Consistent marginals for a spin-(1, 1, ½, ½) Heisenberg strip with four sites and one hexagon per cell

Each cell n ∈ ℤ has spins aₙ, bₙ, cₙ and dₙ of lengths 1, 1, ½ and ½ (ħ = 1), and

H = Σₙ [aₙ·bₙ + aₙ·cₙ + dₙ·bₙ₊₁ + bₙ·aₙ₊₁ + cₙ·dₙ].

Bound the ground-state energy per cell, e, by requiring a cluster's density matrix to look translation invariant.

Gaps and percentages come from the printed, rounded numbers.

On the consecutive sites b₁, c₁, d₁, a₂, b₂, c₂ (written b₁…c₂), sharing each term equally among its copies gives

K = a₂·b₂ + a₂·c₂ + d₁·b₂ + b₁·a₂ + c₁·d₁,

whose translates add up to H. The lowest sectors of K begin at −4.216 for total spin ½ (13 multiplets), −4.65713 for 3/2 (17) and −2.961 for 5/2 (12). So e ≥ −4.6572 (bounds are verified and rounded outwards). Averaged over translations, the true state has the same reduced density matrix (marginal) on b₁c₁ and b₂c₂, and minimizing ⟨K⟩ under that condition raises the bound to −4.6353. To see what matters, each row below requires one more operator to have the same mean on all its copies in the cluster. Each was picked for its gain and simplicity, from up to 13 tried at that step.

operator | copies' means in the previous optimal density matrix | e ≥ | part of the full gain so far
bₙ·cₙ | 0.39, 0.47 | −4.6353 | 100%

The multipliers of these conditions add terms that cancel between translates. Rounded, they give the certificate

K′ = a₂·b₂ + a₂·c₂ + d₁·b₂ + b₁·a₂ + c₁·d₁ − 0.5 b₁·c₁ + 0.5 b₂·c₂.

The lowest sectors of K′ begin at −4.272 for total spin ½, −4.63544 for 3/2 and −2.956 for 5/2. So e ≥ −4.6355. The last row's −4.6353 uses the multipliers before rounding, in a separate certificate.

Matrix-product states of bond dimension χ give e ≤ −3.827 (χ = 2), −4.242 (χ = 4), −4.283 (χ = 8), −4.316 (χ = 16) and −4.322 (χ = 32). The best product state found has −3.250, so the correlation energy is about 1.072. The table's three lower bounds impose no condition, equal means for the terms of H, and equal marginals. The gap from the third to −4.322 is given relative to the correlation energy.

best cluster tried of each length | states | no condition | terms of H | marginals | gap | time
b₁…c₂ | 216 | −4.6572 | −4.6572 | −4.6353 | 29% | 0.2 s
b₁…d₂ | 432 | −4.685 | −4.645 | −4.628 | 29% | 0.2 s
b₁…a₃ | 1296 | −4.585 | −4.585 | −4.579 | 24% | 0.6 s
a₁…a₃ | 3888 | −4.641 | −4.503 | −4.463 | 13% | 3 s
c₁…d₃ | 5184 | −4.666 | −4.539 | −4.467 | 14% | 6 s

Hence −4.463 ≤ e ≤ −4.322. The lower bound comes from the marginals on a₁…a₃, by a separate certificate that is not printed. On c₁…d₃, operators outside H close 33% of the gap left at −4.539.

uncertified mean | optimum on 6 spins | on 10 | trial state
aₙ·bₙ | −1.313 | −1.314 | −1.268
aₙ·cₙ | −0.704 | −0.695 | −0.712
dₙ·bₙ₊₁ | −0.807 | −0.695 | −0.712
bₙ·aₙ₊₁ | −1.405 | −1.306 | −1.235
cₙ·dₙ | −0.406 | −0.457 | −0.394
bₙ·cₙ | 0.432 | 0.417 | 0.429

The optimum has entropy 2.00 bits on b₁…c₂ but 2.22 on b₁c₁, a drop that no translation-invariant state can have. On c₁…d₃ the drop is 2.0 bits.